Bounds on the charge gap of an acyclic C₁₀H₁₂ non-Kekulé diradical in the Hubbard model

The molecule is C₁₀H₁₂, with the SMILES [CH2]C(=C)C(=C)C(=C)C([CH2])=C. Its 10 carbons, numbered in that order, have one π orbital each, and the nine bonds are 1–2–3, 4–5, 6–7, 8–9, 2–4, 4–6, 6–8 and 8–10. The Hamiltonian is H = −t Σ hᵢⱼ + U Σ nᵢ↑nᵢ↓, where hᵢⱼ = Σσ (c†ᵢσ cⱼσ + h.c.) hops along a bond. Here t = 1 and U = 8, so energies are in units of t.

E(N) is the lowest energy of this finite lattice model with N π electrons and any spin. We bound Δ = E(11) + E(9) − 2E(10), the model's ionization energy less its electron affinity.

Bounds are rounded outwards (lower ones down, upper ones up). Differences and percentages come from the printed numbers.

The Hückel levels are ±2.2143, ±1.6751, ±1, ±0.5392 and 0 (twice), so 10 free electrons leave an open shell, with two in the two orbitals at 0. The graph is bipartite, so particle–hole symmetry gives E(11) = E(9) + 8.

energy | N = 9 | N = 10 | N = 11 | second difference
free electrons | −10.8572 | −10.8572 | −10.8572 | 0.0000
least interaction energy | 0 | 0 | 8 | 8
best determinant found (upper bounds) | −3.252 | −2.203 | 4.748 | 5.902
Lanczos vector (upper bounds) | −4.347 | −2.872 | 3.653 | 5.050

The Lanczos vectors have spins 3/2, 0 and 3/2. To prove Δ > 0, lower bounds on E(9) and E(11) must add up to more than 2×(−2.872) = −5.744. For each N we minimize ⟨H⟩ over moments for which ⟨A†B⟩ is a positive semidefinite matrix and ⟨A†(Σnᵢ − N)⟩ = 0, averaging over the eight permutations of the atoms that preserve H, and verify the dual solution in interval arithmetic. For N = 9 and 11 every multiplet has a member with total Sᶻ = ½, so that is fixed too. Rung 0 draws A and B from 1, cᵢσ, nᵢ, nᵢ↑nᵢ↓, cᵢ↑cᵢ↓ and the spins Sᵢ, and each later rung adds a family, all together with adjoints, spin-rotated images and i ↔ j.

rung | added | most moments | seconds | E(9) ≥ | E(10) ≥ | E(11) ≥ | Δ ≥ | Δ ≤
0 | – | 218 | 0.6 | −10.858 | −10.858 | −2.858 | −7.972 | 21.022
1 | nᵢ↓cᵢ↑ on the 10 atoms | 310 | 0.7 | −5.928 | −3.801 | 2.072 | 1.888 | 6.908
2 | Sᶻᵢcⱼ↑ + S⁻ᵢcⱼ↓ on the 9 bonds | 587 | 2.0 | −5.085 | −3.236 | 2.915 | 3.574 | 5.778
3 | Sᶻᵢcₖ↑ + S⁻ᵢcₖ↓ on the 12 pairs i, k two bonds apart | 1195 | 8.2 | −4.887 | −2.956 | 3.113 | 3.970 | 5.218
4 | S⁺ᵢcⱼ↓ on the 9 bonds | 1723 | 25 | −4.870 | −2.956 | 3.130 | 4.004 | 5.218
5 | Sᶻᵢ(nⱼ↓ − ½)cⱼ↑ + S⁻ᵢ(nⱼ↑ − ½)cⱼ↓ on the 9 bonds | 2360 | 51 | −4.699 | −2.921 | 3.301 | 4.346 | 5.148
6 | c†ᵢσ cⱼσ′ and cᵢσ cⱼσ′ on the 9 bonds | 2645 | 65 | −4.636 | −2.917 | 3.364 | 4.472 | 5.140
7 | nᵢcⱼ↑ on the 9 bonds | 3375 | 124 | −4.552 | −2.912 | 3.448 | 4.640 | 5.130

Rung 1 is the first to prove Δ > 0. By the last, 10 electrons are favoured over both 9 and 11 for every chemical potential between −2.872 + 4.552 = 1.680 and 3.448 + 2.872 = 6.320. Rung 2 shows that the determinants' 5.902 is too high. The last brackets on the three energies are 0.205, 0.040 and 0.205 wide, which makes that on Δ 0.490 wide, or 9.7% of the trial states' |Δ|.

Rung 6 gives these bounds when it is told less about the sector.

rung 6 with | E(9) ≥ | E(10) ≥ | E(11) ≥ | Δ ≥ | Δ ≤
no condition on Sᶻ | −4.642 | −2.917 | 3.358 | 4.460 | 5.140
only ⟨Σnᵢ⟩ = N | −4.642 | −2.917 | 3.358 | 4.460 | 5.140

These are some of the last rung's uncertified moments, with the symmetry-averaged trial states' in brackets.

moment | N = 9 | N = 10 | N = 11
⟨n₁⟩ | 0.944 (0.964) | 1.000 (1.000) | 1.056 (1.036)
⟨n₂⟩ | 0.875 (0.899) | 1.000 (1.000) | 1.125 (1.101)
⟨n₄⟩ | 0.813 (0.773) | 1.000 (1.000) | 1.187 (1.227)
⟨n₅⟩ | 0.924 (0.900) | 1.000 (1.000) | 1.076 (1.100)
Σ⟨nᵢ↑nᵢ↓⟩ | 0.247 (0.236) | 0.326 (0.320) | 1.247 (1.236)

For other values of U rung 5 gives:

U | E(9) | E(10) | E(11) | Δ ≥ | trial Δ | Δ ≤
1 | [−9.112, −9.069] | [−8.842, −8.822] | [−8.112, −8.069] | 0.420 | 0.506 | 0.546
2 | [−7.827, −7.683] | [−7.250, −7.201] | [−5.827, −5.683] | 0.748 | 1.036 | 1.134
4 | [−6.203, −5.899] | [−5.056, −4.981] | [−2.203, −1.899] | 1.556 | 2.164 | 2.314
16 | [−3.657, −3.327] | [−1.517, −1.498] | [12.343, 12.673] | 11.682 | 12.342 | 12.380